Rotational levels of ³²S³⁵Cl⁻ up to J = 80

For the ¹Σ⁺ state of ³²S³⁵Cl⁻, let ρ = r/(2.127 Å) > 0 be the scaled bond length and z = 1 − 1/ρ. At rotational quantum number J, in cm⁻¹,

H_J = 0.2231(−d²/dρ² + J(J + 1)/ρ²) + V, V = 224700z² − 283000z³ − 163000z⁴ − 649000z⁵ + 8100000z⁶.

The constant B = 0.2231 belongs to the reduced mass 16.702 u. V was fitted to CCSD(T)/def2-TZVPPD energies from 1.90 to 2.52 Å (rms error 2 cm⁻¹ about its unrounded minimum) and made to keep a single well outside that range; the rounded numbers define H_J.

Bound the lowest eigenvalue E(J) for J ≤ 80, and the rotational constant B₀ = 0.2231⟨1/ρ²⟩ of the J = 0 state. All claims are about this model, not about experiment.

Bounds, including the coefficients of linear ones, the range of B₀'s percentage change and any figure marked "at least", are rounded outwards (lower ones down, upper ones up). Gaps and percentages come from the printed numbers.

By Sturm's theorem V ≥ 165200z² for all z < 1. The right side is Kratzer's potential, 165200/ρ² − 330400/ρ + 165200. Its 1/ρ² term joins the centrifugal one, leaving a Coulomb problem at any J. With g = 165200/0.2231 = 740475.123 and n = ½ + √(g + (J + ½)²),

E(J) ≥ 165200·(1 − g/n²).

At J = 0, n = 861.008787 and E ≥ 191.8; at J = 80, n = 864.765800 and E ≥ 1622.5. The curve 165000z², also under V and with its own g = 739578.664, gives a lower bound β on the next level when n is raised by 1.

Trial functions ρ^p exp(−bρ) have rational moments. For J = 0 take p = 1001.95 and b = 1000, so that (2003.9 − k)⟨zᵏ⁺¹⟩ = (3.9 − 2k)⟨zᵏ⟩ + k⟨zᵏ⁻¹⟩ and ⟨z⟩ = 0.00195, ⟨z²⟩ = 0.000501122, ⟨z³⟩ = 1.92×10⁻⁶, ⟨z⁴⟩ = 7.49×10⁻⁷, ⟨z⁵⟩ = 2.30×10⁻⁹ and ⟨z⁶⟩ = 1.87×10⁻⁹. The kinetic energy is 0.2231·1000²/2002.9 = 111.388 and ⟨V⟩ = 112.602 − 0.543 − 0.122 − 0.001 + 0.015. The sum ε, rounded up below, is an upper bound, and with the variance σ² Temple's lower bound is ε − σ²/(β − ε).

J | Kratzer's bound | p | b | ε | σ² | β | Temple's bound
0 | 191.8 | 1001.95 | 1000 | 223.34 | 61.2 | 574.1 | 223.16
20 | 285.3 | 1002.4 | 1000 | 316.69 | 60.9 | 667.3 | 316.51
40 | 556.3 | 999.6 | 996 | 587.39 | 61.3 | 937.3 | 587.20
60 | 1002.9 | 995.6 | 990 | 1034.14 | 62.1 | 1382.4 | 1033.95
80 | 1622.5 | 992.4 | 984 | 1654.78 | 61.8 | 1999.8 | 1654.60

At J = 80 the gap between the bounds, relative to the rotational energy 1431, is 2.3% with Kratzer's curve (200 ms) and 0.013% with Temple's (70 ms, given β). Mixing in the powers ρ^(p−2) to ρ^(p+2) gives [1654.732816, 1654.732914], or 6.8×10⁻⁶% (4 ms, given β, p and b), and with ρ^(p−4) to ρ^(p+4) the gap is 7.0×10⁻⁸% (6 ms). Those nine functions give 223.293436 ≤ E(0) ≤ 223.293437, 316.638265 ≤ E(20) ≤ 316.638266, 587.338196 ≤ E(40) ≤ 587.338197, 1034.090488 ≤ E(60) ≤ 1034.090489 and 1654.732900 ≤ E(80) ≤ 1654.732901.

H_J is linear in λ = J(J + 1), so E is a minimum of linear functions and concave in λ. It lies above the chord from λ = 0 to 6480, and below the line given by the J = 0 trial function, whose ⟨1/ρ²⟩ is 2000²/(2003.9·2002.9). For all 81 values of J at once,

223.293 + 0.220901λ ≤ E(J) ≤ 223.34 + 0.222344λ.

At J = 40 (λ = 1640) this reads 585.57064 ≤ E ≤ 587.98416. The chord loses 1.8 there, against 31 for Kratzer's curve.

B₀ is the slope at λ = 0, so it lies between the slopes of the chords on either side. The operator is just as well defined for the unphysical λ = ±¼. Thirteen functions give E ≥ 223.237850345 at λ = −¼, E ≤ 223.293436078 at 0 and E ≥ 223.349021782 at ¼, so 0.22234281 ≤ B₀ ≤ 0.22234294. Zero-point motion thus changes the rotational constant of ³²S³⁵Cl⁻ by −0.3394% to −0.3393%. Dunham's first-order estimate, with ω = 2√(0.2231·224700) and a₁ = −283000/224700 − 2, is B + 3B²(1 + a₁)/ω = 0.22234657, too high by at least 3.6×10⁻⁶.

Concavity also makes the rigid rotor E(0) + B₀λ an upper bound. Its certified excess, beside the usual centrifugal estimate (0.2231²/224700)λ², is:

J | excess | estimate
20 | [0.039150, 0.039207] | 0.0390746
40 | [0.59744, 0.59767] | 0.59578
60 | [2.97763, 2.97811] | 2.9673
80 | [9.34194, 9.34279] | 9.3014

At J = 80 the estimate is too low by at least 0.040.

Gaps and ratios use the printed bounds unless stated. Intermediate decimals and uncertified values are each rounded from full precision.